Ground-state energy of soft matter in the plane with the flat-topped repulsion exp(−(r/1.15)³)

Identical classical particles lie in the plane at mean density 1, with the pair energy v(r) = exp(−(r/1.15)³). They may coincide. Bound e₀, the infimum of the energy per particle e over all periodic configurations, with any cell and any number of particles in it.

Bounds are rounded outwards (lower ones down, upper ones up). Unless stated otherwise, gaps come from the printed bounds.

Poisson summation gives, for any smooth and rapidly falling radial h,
e = [ĥ(0) − h(0)]/2 + ½ Σ n (v − h)(r) + ½ Σ m ĥ(k),
where n is the mean number of partners at distance r, m ≥ 0 is the Bragg intensity at |k| > 0 (1 for each reciprocal vector of a lattice), and transforms use exp(−2πik·x). The first term is Cohn and Kumar's bound if h ≤ v and ĥ ≥ 0. Numerically v̂(0) = 3.75069, and v̂ dips to −0.11 at k = 0.69, so h = v isn't allowed. The triangular crystal has its first Bragg shell at 1.075, and putting that at the dip would take (1.075/0.69)² = 2.4 particles per site.

The best trial crystal from a wider scan, and four of its rivals, with each pair on a site costing v(0) = 1. Both v and e use the unrounded r, and e covers all shells, with the tail bounded.
crystal | per site | first three r (n) on other sites | v(r) | e, at most
triangular | 2 | 1.52 (12), 2.632 (12), 3.039 (12) | 0.0995, 6.20×10⁻⁶, 9.6×10⁻⁹ | 1.0971
triangular | 3 | 1.861 (18), 3.224 (18), 3.722 (18) | 0.0144, 2.7×10⁻¹⁰, <10⁻¹² | 1.1298
square | 2 | 1.414 (8), 2 (8), 2.828 (8) | 0.156, 0.00519, 3.46×10⁻⁷ | 1.1437
square | 3 | 1.732 (12), 2.449 (12), 3.464 (12) | 0.0328, 6.36×10⁻⁵, 1.3×10⁻¹² | 1.198
honeycomb | 1 | 0.877 (3), 1.52 (6), 1.755 (3) | 0.641, 0.0995, 0.0286 | 1.305
Thick alternating slabs of two crystals do better: triangular with 3 per site (volume 0.88 per particle, e ≤ 1.2719) and triangular with 2 per site (volume 1.08 per particle, e ≤ 0.9502). The lever rule gives them 2/5 and 3/5 of the particles, so e₀ ≤ 1.0789.

A certificate of degree 3. With x = 0.4πr² and y = πk²/0.4, the transform takes x, x², x³ times e⁻ˣ to 1 − y, 2 − 4y + y², 6 − 18y + 9y² − y³ times 0.4^(−1) e⁻ʸ. So
h = (0.999 + 0.207x + 0.154x² − 0.0479x³) e⁻ˣ has
ĥ = 0.4^(−1) (1.2266 + 0.0392y − 0.2771y² + 0.0479y³) e⁻ʸ.
Interval arithmetic proves h ≤ v and ĥ ≥ 0. It's nearly tight at r = 0 (v = 1.000, h = 0.9990), r = 1.68 (v = 0.04426, h = 0.04419) and k = 0.7 (ĥ = 0.00019). With ĥ(0) = 3.0665 it gives e₀ ≥ 1.033.

Higher degrees, verified in the same way, with the best of five widths. Gaps are relative to the correlation energy, 0.7964, by which the upper bound undercuts the 1.8753 of uncorrelated particles. The shells (uncertified) are the first with a weight over 0.001 in the relaxed optimum, the cheapest n, m ≥ 0 that obey Poisson's formula to that degree. No configuration need have them.
degree | x/πr² | r (n) | k (m) | lower bound | gap | seconds (for that width)
3 | 0.4 | 0 (1.4), 1.68 (15.1) | 0.698 (6.27) | 1.0355 | 5.4% | 0.07
7 | 0.4 | 0 (1.42), 1.674 (14.6), 2.989 (22.6) | 0.691 (6.03), 1.235 (9.36) | 1.0454 | 4.2% | 0.1
15 | 0.4 | 0 (1.42), 1.673 (14.5), 2.899 (14.7) | 0.69 (6), 1.197 (6.08) | 1.0465 | 4.1% | 0.2
27 | 0.8 | 0 (1.42), 1.673 (14.5), 2.897 (14.5) | 0.69 (6), 1.196 (6) | 1.0465 | 4.1% | 0.3
Degree 41 gave no better verified bound. So 1.0465 ≤ e₀ ≤ 1.0789.

The gap, from unrounded values, shell by shell in the best trial state (within a slab, m is multiplied by its density):
crystal, per site | shell | n or m | share of gap
triangular, 3 | r = 0 | 2 | under 0.1%
triangular, 3 | r = 1.746 | 18 | 7.2%
triangular, 3 | k = 0.661 | 6.82 | 9.6%
triangular, 3 | k = 1.146 | 6.82 | 0.6%
triangular, 2 | r = 0 | 1 | under 0.1%
triangular, 2 | r = 1.579 | 12 | 17.7%
triangular, 2 | k = 0.731 | 5.56 | 13.8%
triangular, 2 | k = 1.266 | 5.56 | 0.2%
The density difference between the slabs, which is intensity near k = 0, supplies 48.4%. Farther shells supply 2.5%.

The last h also proves e₀ ≥ 1.5465ρ − 0.5 at every density ρ. If no two particles are closer than r₀, h ≤ v is only needed beyond it, and degree 41 gives e ≥ 1.0531 for r₀ = 0.1, e ≥ 1.0753 for r₀ = 0.2 and e ≥ 1.1090 for r₀ = 0.3. So no configuration that keeps all particles 0.3 apart can reach e₀.